Building a superpotential for a power plus a logarithm, one function at a time

In the continuum in three dimensions, H = −∇² + V(r) (ħ = 1, mass ½), with V(r) = ln r − 0.2/r. Bound the lowest level E with ℓ = 0 and with ℓ = 1 by factorizing H. Errors are relative to the kinetic energy.

Bounds are rounded outwards (lower ones down, upper ones up). Errors come from the printed numbers, unless stated otherwise.

For ℓ = 0 and any φ(r), let A = d/dr − 1/r + φ. On reduced radial functions H = A†A + L, where L = V + φ′ + 2φ/r − φ², so E ≥ inf L (Barta), as A†A ≥ 0. If the solution of Au = 0 has a finite norm and energy, it gives the upper bound ⟨L⟩. Maximizing inf L is a convex problem. Of 27 candidate terms, each step adds the one that does best and can be rounded and proved in interval arithmetic, with near ties going to the shorter formula. A few of the others, picked by rank, are compared with it, using unrounded and uncertified optima. The tables give each step's bounds, L at a few radii, and the time to round and prove the lower bound. Errors are measured from the middle of the node count's interval.

1. Alone, a constant leaves an error of 36%. Using 1/(5 + r) instead would make it 1.6 times as large, and using e^(−0.2r) instead would make it 1.7 times as large. With φ = 0.8, L = 1.4/r − 0.64 + ln r ≥ 0.696, tightest at r ≈ 1.4. Here u = r exp(−0.8r).
2. Adding 1/(2 + r) removes 97% of the error. That gain would be 97% as large with e^(−0.5r), 89% with r/(25 + r²) and under 1% with 1/r. With φ = 1.36 − 2.247/(2 + r), L = 2.52/r − 1.8496 + ln r − 4.494/(r(2 + r)) + 6.11184/(2 + r) − 2.802009/(2 + r)² ≥ 0.8943, tightest at r ≈ 0.63 and 2.2. Here u = r (2 + r)^(2.247) exp(−1.36r).
3. Adding r e^(−2r) removes 74% of the error. That gain would be 74% as large with r/√(4 + r²), 10% with e^(−r) and under 1% with 1/r. With φ = 1.42 − 2.5164/(2 + r) + 0.19r e^(−2r), L = 2.64/r − 2.0164 + ln r − 5.0328/(r(2 + r)) + 7.146576/(2 + r) − 3.81586896/(2 + r)² + 0.57e^(−2r) − 0.9196r e^(−2r) + 0.956232r e^(−2r)/(2 + r) − 0.0361r²e^(−4r) ≥ 0.8993, tightest at r ≈ 1.0 and 3.0.

A validated node count gives 0.90107179 < E < 0.90107180, with a kinetic energy near 0.574.
step | lower | error | upper | error | L(0.3) | L(0.92) | L(1.7) | L(2.8) | L(5) | time
1 | 0.696 | 36% | 0.933 | 5.6% | 2.823 | 0.798 | 0.714 | 0.890 | 1.249 | 4 ms
2 | 0.8943 | 1.2% | 0.901163 | 0.016% | 0.9610 | 0.8977 | 0.8961 | 0.8973 | 0.9514 | 20 ms
3 | 0.8993 | 0.31% | 0.9010794 | 0.0013% | 0.9005 | 0.8995 | 0.9012 | 0.8995 | 0.9202 | 50 ms

Refitting without one term multiplies the final unrounded error by 95 (a constant), 37 (1/(2 + r)) and 4.0 (r e^(−2r)). At step 3 the dual optimum (uncertified), the lowest-energy distribution that these terms can't rule out, puts probabilities 0.017, 0.519 and 0.464 at r ≈ 0.333, 0.972 and 2.97. Its ⟨r⟩ ≈ 1.89 and ⟨V⟩ ≈ 0.323 compare with the true 1.84 and 0.327.

For ℓ = 1, L = V + φ′ + 4φ/r − φ².

1. Alone, a constant leaves an error of 20%. Using 1/(10 + r) instead would make it 1.6 times as large, and using e^(−0.1r) instead would make it 1.7 times as large. With φ = 0.7, L = 2.6/r − 0.49 + ln r ≥ 1.465, tightest at r ≈ 2.6. Here u = r² exp(−0.7r).
2. Adding 1/(5 + r) removes 97% of the error. That gain would be 98% as large with r e^(−0.1r). With φ = 1.476 − 6.04/(5 + r), L = 5.704/r − 2.178576 + ln r − 24.16/(r(5 + r)) + 17.83008/(5 + r) − 30.4416/(5 + r)² ≥ 1.5665, tightest at r ≈ 2.2. Here u = r² (5 + r)^(6.04) exp(−1.476r).
3. Adding r/(4 + r²) removes 88% of the error. That gain would be 99% as large with r/√(1 + r²). With φ = 1.4857 − 6.5/(5 + r) + 0.1917r/(4 + r²), L = 5.7428/r − 2.20730449 + ln r − 26/(r(5 + r)) + 19.3141/(5 + r) + 0.9585/(4 + r²) − 0.56961738r/(4 + r²) − 35.75/(5 + r)² + 2.4921r/((5 + r)(4 + r²)) − 0.42014889r²/(4 + r²)² ≥ 1.56969, tightest at r ≈ 1.4 and 3.9.

A validated node count gives 1.57010879 < E < 1.57010880, with a kinetic energy near 0.536.
step | lower | error | upper | error | L(0.9) | L(2) | L(3.1) | L(4.5) | L(7) | time
1 | 1.465 | 20% | 1.590 | 3.7% | 2.294 | 1.503 | 1.480 | 1.592 | 1.827 | 4 ms
2 | 1.5665 | 0.67% | 1.570187 | 0.015% | 1.6515 | 1.5668 | 1.5679 | 1.5675 | 1.5690 | 30 ms
3 | 1.56969 | 0.078% | 1.5701114 | 0.00049% | 1.57539 | 1.56982 | 1.56970 | 1.56974 | 1.57368 | 50 ms

At step 3 the dual optimum (uncertified), the lowest-energy distribution that these terms can't rule out, puts probabilities 0.20, 0.21 and 0.59 at r ≈ 1.43, 2.81 and 4.00. Its ⟨r⟩ ≈ 3.24 and ⟨V⟩ ≈ 1.03 compare with the true 3.26 and 1.03.

These factorizations alone put the excitation energy between 0.6686 and 0.6709.